A two-dimensional trion with unlike holes: a moment bootstrap for the energy, and which identities to add

Particles 1, 2 and 3 move in the xy plane with masses 20, 400 and 1 and charges 1, 1 and −1, and their centre of mass is at rest. The distances of 1 and 2 from 3 are a and b, and from each other u. Throughout, ∇² stands for Σ∇ᵢ²/mᵢ and ∇f·∇g for Σ∇ᵢf·∇ᵢg/mᵢ, summed over the moving particles. E is the ground-state energy. In units with ħ = 1, in which the Coulomb energy of unit charges at unit distance is 1,
  H = −∇²/2 + V, with V = −1/a − 1/b + 1/u.
A large variational calculation gives E ≈ −2.5135 (computed), and the continuum starts at −800/401. The task is to prove a lower bound without a basis set.

The configurations are |a − b| ≤ u ≤ a + b. The cosines of the triangle's angles at 1, 2 and 3 are c₁ = (a² + u² − b²)/(2au), c₂ = (b² + u² − a²)/(2bu) and c = (a² + b² − u²)/(2ab). The lowest state is unique and has no nodes, so it is a function of a, b and u. With Δ = ∇²,
  |∇a|² = 21/20, |∇b|² = 401/400, |∇u|² = 21/400, ∇a·∇b = c, ∇a·∇u = c₁/20, ∇b·∇u = c₂/400, Δa = 21/(20a), Δb = 401/(400b), Δu = 21/(400u).

Let ψ be the lowest state, ⟨X⟩ the mean of X with weight |ψ|², and g = ∇ ln ψ. For any function f, ⟨f(H − E)⟩ = 0, which after integrating by parts reads
  ⟨f|g|²/2 + f(V − E) − Δf/4⟩ = 0.
For any vector field Y, integrating by parts gives
  ⟨Y·g + div Y/2⟩ = 0,
where div(h∇v) = ∇h·∇v + hΔv. Here Y and ∇f must stay bounded near the charges, have no jumps, and grow at most like a power, so that no boundary term is left. The bootstrap keeps a few of these identities, forgets that they come from a wave function, and allows any probability distribution of the configuration and of g that satisfies them. The bound is the lowest energy of any allowed distribution. An identity that this distribution already satisfies can't improve it alone. One that it violates may not either, if other distributions tie with it. To prove a bound, add the identities with multipliers, so that f and Y become sums, and κ multiplies the virial theorem, ⟨|g|²/2 − V′/2⟩ = 0, where V′ is the derivative of V with respect to a dilation, which multiplies each term by its degree in length. Completing the square in g gives
  ⟨f(V − E) − κV′/2 − Δf/4 + div Y/2 − |Y|²/(2(f + κ))⟩ ≤ 0, provided that f ≥ 0 and f + κ ≥ 0.
So if the function in these brackets is nowhere negative with E₀ in place of E, then (E − E₀)⟨f⟩ ≥ 0, and E ≥ E₀. “Proved” means that this was verified rigorously for all configurations by Bernstein subdivision. Proved bounds are rounded down, and the gaps and their percentages come from the bounds and E as printed. Limits are for ε → 0⁺, and a vanishing probability can still add to a mean that is large there. The distributions are rounded, so they meet even the kept identities only to within about 3% of their terms.

Each round scans a list of 29 simple identities for single additions, taking each f with its matching Y. It also looks for groups, by adding all the identities up to some degree and, if they gain, dropping the least useful in turn. It sets aside additions that gain too little, are numerically doubtful, or would bring more than 8 new identities or 20 in all. Of the rest it keeps the one with the largest estimate of ln(old gap/new gap)/(n + 1), even if another has a better bound. Here n is the number of identities added, and the gap is to the computed E. Any other additions shown are picked afterwards, and only if their bounds are worse and don't nearly tie. The tests on the distributions also come afterwards, and play no part in the choice.

Start with (1), (2) and (3):
  (1) f = 1: ⟨|g|²⟩/2 − ⟨1/a⟩ − ⟨1/b⟩ + ⟨1/u⟩ − E = 0.
  (2) Y = ∇a: ⟨∇a·g⟩ + 21⟨1/a⟩/40 = 0.
  (3) Y = ∇b: ⟨∇b·g⟩ + 401⟨1/b⟩/800 = 0.
With f = 1 and Y = 1.91∇a + 2∇b, E ≥ −7.8 is proved, which leaves a gap of 5.3 to the computed E.
The allowed distribution with the lowest energy is about this one (computed), which no wave function has:
  probability 1 at a = 0.5, b = 1/ε + 0.5, u = 1/ε (particle 2 far away, in line on the same side of 3), with g = −1.91∇a − 2∇b
  probability 7.8ε at a = 0.5 + ε, b = ε, u = 0.5 (particle 2 at 3, in line on the same side of 3), with g = −1.91∇a − 2∇b
  probability 5.6ε at a = ε, b = 0.5 + ε, u = 0.5 (particle 1 at 3, in line on the same side of 3), with g = −1.91∇a − 2∇b

Round 1. Some of the candidate identities, tested on this distribution with E = −7.8:
  (4) f = b: ⟨b|g|²⟩/2 − 401⟨1/b⟩/1600 − 1 − ⟨b/a⟩ + ⟨b/u⟩ − E⟨b⟩ = 0.
    Here the left side tends to +∞.
  (5) Y = b∇a: ⟨b∇a·g⟩ + 21⟨b/a⟩/40 + ⟨c⟩/2 = 0.
    Here the left side tends to −∞.
  (6) Y = b∇b: ⟨b∇b·g⟩ + 401/400 = 0.
    Here the left side tends to −∞.
  (7) The virial theorem, from ⟨[H, G]⟩ = 0 for the generator G of dilations: ⟨|g|²⟩/2 − ⟨1/a⟩/2 − ⟨1/b⟩/2 + ⟨1/u⟩/2 = 0.
    Here the left side is 7.74 − 3.80 − 3.90 + 0 ≈ 0.04.
  (8) f = u: ⟨u|g|²⟩/2 − 21⟨1/u⟩/1600 + 1 − ⟨u/a⟩ − ⟨u/b⟩ − E⟨u⟩ = 0.
    Here the left side tends to +∞.
  (9) Y = u∇b: ⟨u∇b·g⟩ + 401⟨u/b⟩/800 + ⟨c₂⟩/800 = 0.
    Here the left side tends to −∞.
  (10) f = a: ⟨a|g|²⟩/2 − 21⟨1/a⟩/80 − 1 − ⟨a/b⟩ + ⟨a/u⟩ − E⟨a⟩ = 0.
    Here the left side is 3.87 − 2.00 − 1.00 − 3.90 + 0 + 3.90 ≈ 0.87.
  (11) Y = a∇a: ⟨a∇a·g⟩ + 21/20 = 0.
    Here the left side is −2.00 + 1.05 ≈ −0.95.
  (12) Y = a∇b: ⟨a∇b·g⟩ + 401⟨a/b⟩/800 + ⟨c⟩/2 = 0.
    Here the left side is −1.96 + 1.95 + 0.50 ≈ 0.49.
Adding identities to those kept so far would give (computed):
  (4), (5) and (6): no gain (meaning under about 1% of what is left to gain)
  (7): no gain
  (10), (11) and (12): no gain
  (5), (6), (8), (9) and (10): E ≥ −3.2
Keep (5), (6), (8), (9) and (10). Leaving one of them out would give, for example (computed):
  (5), (8), (9) and (10) alone: no gain
With f = 1 + a + 5.51u and Y = (2.5 + 10.57b)∇a + (3.2 − 9.8b + 13u)∇b, E ≥ −3.24 is proved, which leaves a gap of 0.73.
The allowed distribution with the lowest energy is about this one (computed), which no wave function has:
  probability 0.533 at a = 0.619, b = 0.171, u = 0.448 (in line on the same side of 3), with g = −1.05∇a − 1.8∇b
  probability 0.34 at a = 0.178, b = 0.448, u = 0.438 (75° apart as seen from 3), with g = −2.01∇a − 1.25∇b
  probability 0.11 at a = 0.06, b = 0.28, u = 0.34 (in line on opposite sides of 3), with g = −1.86∇a − 1.66∇b
  probability 0.017 at a = 0.166, b = 3.406, u = 3.24 (in line on the same side of 3), with g = −2.02∇a − 0.628∇b
  probability 0.64ε² at a = 1/ε + ε, b = ε, u = 1/ε (particle 2 at 3, particle 1 far away, in line on the same side of 3), with g = −2∇b
  probability 0.19ε² at a = 1/ε², b = 1/ε² + 1/ε, u = 1/ε (both far away, in line on the same side of 3), with g = −10.6∇a + 9.8∇b
  probability 0.073ε² at a = 1/ε, b = 1/ε² + 1/ε, u = 1/ε² (both far away, in line on the same side of 3), with g = −1.92∇a − 0.581∇b

Round 2. Some of the candidate identities, tested on this distribution with E = −3.24:
  (13) Y = u∇a: ⟨u∇a·g⟩ + 21⟨u/a⟩/40 + ⟨c₁⟩/40 = 0.
    Here the left side is −1.41 + 1.14 + 0.02 ≈ −0.25.
  (12) as above.
    Here the left side is −1.20 + 1.37 + 0.26 ≈ 0.43.
  (14) Y = ∇u: ⟨∇u·g⟩ + 21⟨1/u⟩/800 = 0.
    Here the left side is −0.0406 + 0.0602 ≈ 0.0196.
  (11) as above.
    Here the left side is −1.37 + 1.05 ≈ −0.32.
  (7) as above.
    Here the left side is 3.46 − 2.35 − 2.14 + 1.15 ≈ 0.12.
Adding identities to those kept so far would give (computed):
  (14): no gain
  (13): E ≥ −3.17
  (11), (12) and (13): E ≥ −2.94
  (7): no gain
  (12): E ≥ −3.15
Keep (11), (12) and (13). Leaving one of them out would give, for example (computed):
  (12) and (13) alone: E ≥ −3.14
  (11) and (13) alone: E ≥ −3.15
With f = 1 + 3u and Y = (2 − 3a + 3b + 3u)∇a + (2.2 + 3a − 3b + 3u)∇b, E ≥ −2.96 is proved, which leaves a gap of 0.45.

Round 3. Some of the candidate identities:
  (15) f = ab: ⟨ab|g|²⟩/2 − 401⟨a/b⟩/1600 − 21⟨b/a⟩/80 − ⟨a⟩ + ⟨ab/u⟩ − ⟨b⟩ − ⟨c⟩/2 − E⟨ab⟩ = 0.
  (16) Y = ab∇a: ⟨ab∇a·g⟩ + 21⟨b⟩/20 + ⟨ac⟩/2 = 0.
  (17) Y = ab∇b: ⟨ab∇b·g⟩ + 401⟨a⟩/400 + ⟨bc⟩/2 = 0.
  (18) Y = a∇u: ⟨a∇u·g⟩ + 21⟨a/u⟩/800 + ⟨c₁⟩/40 = 0.
Adding identities to those kept so far would give (computed):
  (15), (16) and (17): E ≥ −2.85
  (14): E ≥ −2.93
  (18): no gain
  (7): no gain
Keep (15), (16) and (17). With f = 1 + 0.13a + 1.96u + 0.09ab and Y = (2.04 − 2a + 2.37b + 1.5u − 0.2ab)∇a + (2 + 3a − 2b + 1.3u)∇b, E ≥ −2.86 is proved, which leaves a gap of 0.35.
One more round was tried, but did not end in a better proved bound.

With 14 identities, the gap is 6.6% of the first one, and 67% of the binding energy.